Lehmann's bounds on three ¹A₁ levels of C₃¹⁶⁺ (isosceles triangle with apex angle 90°, R = 0.5 bohr)

Two electrons move in the continuum around fixed nuclei: C(1) and C(3) are each a distance R from C(2), at an angle of 90°, where R = 0.5. In atomic units Ĥ = h₁ + h₂ + 1/r₁₂, with h = −∇²/2 − 6/r_C(1) − 6/r_C(2) − 6/r_C(3). Energies omit the nuclear repulsion, 2·36/0.5 + 36/0.7071 ≈ 194.912. The point group is C2v, with C(1) at (0, 0.35, −0.12), C(2) at (0, 0, 0.24) and C(3) at (0, −0.35, −0.12). In the sector ¹A₁ (totally symmetric), the levels are E₀ ≤ E₁ ≤ …, with each multiplet counted once. Enclose the lowest few together.

Energy bounds are rounded outwards (lower ones and ρ down, upper ones up), and certified gaps are rounded up. Heights above E₀ and their percentages come from the printed bounds.

The states of h below −13.9 are counted by the eigenvalues above 1 of its Birman–Schwinger kernel. Expanding that in 1518 Sturmians, with a bound on the rest, shows that eigenvalue number 13 is at most 0.943, so there are only 12: 6×a₁ + 3×b₂ + 2×b₁ + a₂. Gaussian orbitals |i⟩ approximate those, and 2×b₁ + 5×a₁ + 3×b₂ + a₂ more allow for correlation. Bounds on their residuals prove h ≥ Σ eᵢ|i⟩⟨i| − 13.9(1 − P), where P projects on all 23. These are the main ones used below, with their radius about the centre of charge, their mean inverse distance from each kind of centre (which shows where they sit) and their e:

orbital | √⟨r²⟩ | ⟨1/r_C(1)⟩ | ⟨1/r_C(2)⟩ | e
1a₁ | 0.338 | 2.80 | 4.62 | −44.843
1b₂ | 0.439 | 4.00 | 2.09 | −36.914
2a₁ | 0.424 | 3.05 | 4.19 | −33.975
3a₁ | 0.59 | 2.14 | 1.99 | −21.115
4a₁ | 0.73 | 1.68 | 1.63 | −18.537
5a₁ | 0.72 | 1.58 | 1.97 | −15.942

Without repulsion a configuration has its bare energy, the sum of its e. A state with an electron outside P is only known to lie above −44.843 − 13.9 = −58.743, a ceiling on every bound from these orbitals. Bazley's projection restores part of the repulsion: by Cauchy–Schwarz, 1/r₁₂ is at least the operator that is (Q r₁₂ Q)⁻¹ on a set Q of configurations and 0 elsewhere, so that replacement lowers every level.

Alone in Q, a configuration is lifted by 1/⟨r₁₂⟩, which is less than its true ⟨1/r₁₂⟩, while the others stay at their bare energies. The lowest few are:

sector | configuration | bare | ⟨r₁₂⟩ | bare + 1/⟨r₁₂⟩ | ⟨1/r₁₂⟩
¹A₁ | (1a₁)² | −44.843 − 44.843 = −89.686 | 0.4250 | −87.33 | 3.12
¹A₁ | 1a₁ 2a₁ | −44.843 − 33.975 = −78.818 | 0.4194 | −76.43 | 3.48
¹A₁ | (1b₂)² | −36.914 − 36.914 = −73.828 | 0.5402 | −71.98 | 2.82
¹A₁ | (2a₁)² | −33.975 − 33.975 = −67.950 | 0.5438 | −66.11 | 2.62
¹A₁ | 1a₁ 3a₁ | −44.843 − 21.115 = −65.958 | 0.6115 | −64.32 | 2.22
¹A₁ | 1a₁ 4a₁ | −44.843 − 18.537 = −63.380 | 0.7584 | −62.06 | 1.70
¹A₁ | 1a₁ 5a₁ | −44.843 − 15.942 = −60.785 | 0.7463 | −59.45 | 1.77

That projection supplies a ρ ≤ Eₙ. Take the lowest n Ritz functions ψ of K correlated Gaussians, with upper bounds λ and residuals r = (Ĥ − λ)ψ. If their matrix of (Ĥ − x)(Ĥ − ρ) has k negative eigenvalues, then at least k levels lie between x and ρ, so Eₙ₋ₖ > x. That is Lehmann's bound. Even with half its kinetic energy, h is certified to stay above −65. So with T the electrons' kinetic energy and any s > 0, Ĥ + c ≥ (T + s)/2 for c = 130 + s/2. Dividing the product by Ĥ + c gives a weighted bound, in which (ρ + c)μ takes the place of ‖r‖² when x is near λ, for a certified μ ≥ 2⟨r|(T + s)⁻¹|r⟩. For comparison, "one by one" estimates the gap from applying that to single functions from the top down, each taking as its ρ the better of the result for the level above and Bazley's bound on it.

¹A₁ has 11·12/2 (a₁⊗a₁) + 6·7/2 (b₂⊗b₂) + 4·5/2 (b₁⊗b₁) + 2·3/2 (a₂⊗a₂) = 100 configurations. With Q made from the lowest orbitals:

orbitals | size of Q | E₀ ≥ | E₁ ≥ | E₂ ≥ | E₃ ≥
1 | 1 | −87.334 | −78.818 | −73.828 | −67.950
2 | 2 | −87.256 | −78.818 | −71.896 | −67.950
3 | 4 | −87.128 | −76.226 | −71.657 | −65.958
4 | 5 | −87.116 | −76.226 | −71.656 | −65.958
6 | 10 | −87.079 | −76.204 | −71.564 | −65.889
9 | 20 | −87.042 | −76.152 | −71.533 | −65.841
12 | 31 | −87.024 | −76.102 | −71.496 | −65.805
17 | 58 | −86.961 | −76.055 | −71.405 | −65.721
23 | 100 | −86.863 | −75.839 | −71.261 | −65.552

Take n = 3, ρ = −65.56, s = 20 and c = 140. In brackets is each Ritz value's gap to its weighted lower bound, with both rounded outwards:

K | λ₀ | λ₁ | λ₂ | seconds
12 | −86.365 (2.405) | −75.152 (5.573) | −70.593 (9.580) | 0.4
24 | −86.606 (0.678) | −75.450 (1.645) | −70.908 (2.814) | 1
48 | −86.673 (0.134) | −75.533 (0.379) | −70.989 (0.614) | 2.7
96 | −86.686 (0.019) | −75.553 (0.052) | −71.005 (0.093) | 9.7
192 | −86.6881 (0.0021) | −75.5562 (0.0064) | −71.008 (0.012) | 32
384 | −86.68831 (0.00023) | −75.55649 (0.00075) | −71.0085 (0.0015) | 130

At K = 384, the certified gaps compare with the estimates from the matrix's diagonal alone:

level | ‖r‖²/(ρ − λ) | unweighted gap | μ(ρ + c)/(ρ − λ) | weighted gap | one by one
E₀ | 10.5/21.12831 ≈ 0.50 | 0.51 | 6.12×10⁻⁵·74.44/21.12831 ≈ 0.00022 | 0.00023 | 0.00035
E₁ | 12.6/9.99649 ≈ 1.3 | 1.3 | 9.92×10⁻⁵·74.44/9.99649 ≈ 0.00074 | 0.00075 | 0.0015
E₂ | 12.2/5.4485 ≈ 2.2 | 2.3 | 9.90×10⁻⁵·74.44/5.4485 ≈ 0.0014 | 0.0015 | 0.0014

level | leading configurations (uncertified) | best enclosure | height above E₀
E₀ | (1a₁)² 99% | [−86.68854, −86.68831] | —
E₁ | 1a₁ 2a₁ 96% | [−75.55724, −75.55649] | [11.13107, 11.13205] (±0.0044%)
E₂ | (1b₂)² 95% | [−71.0100, −71.0085] | [15.67831, 15.68004] (±0.0055%)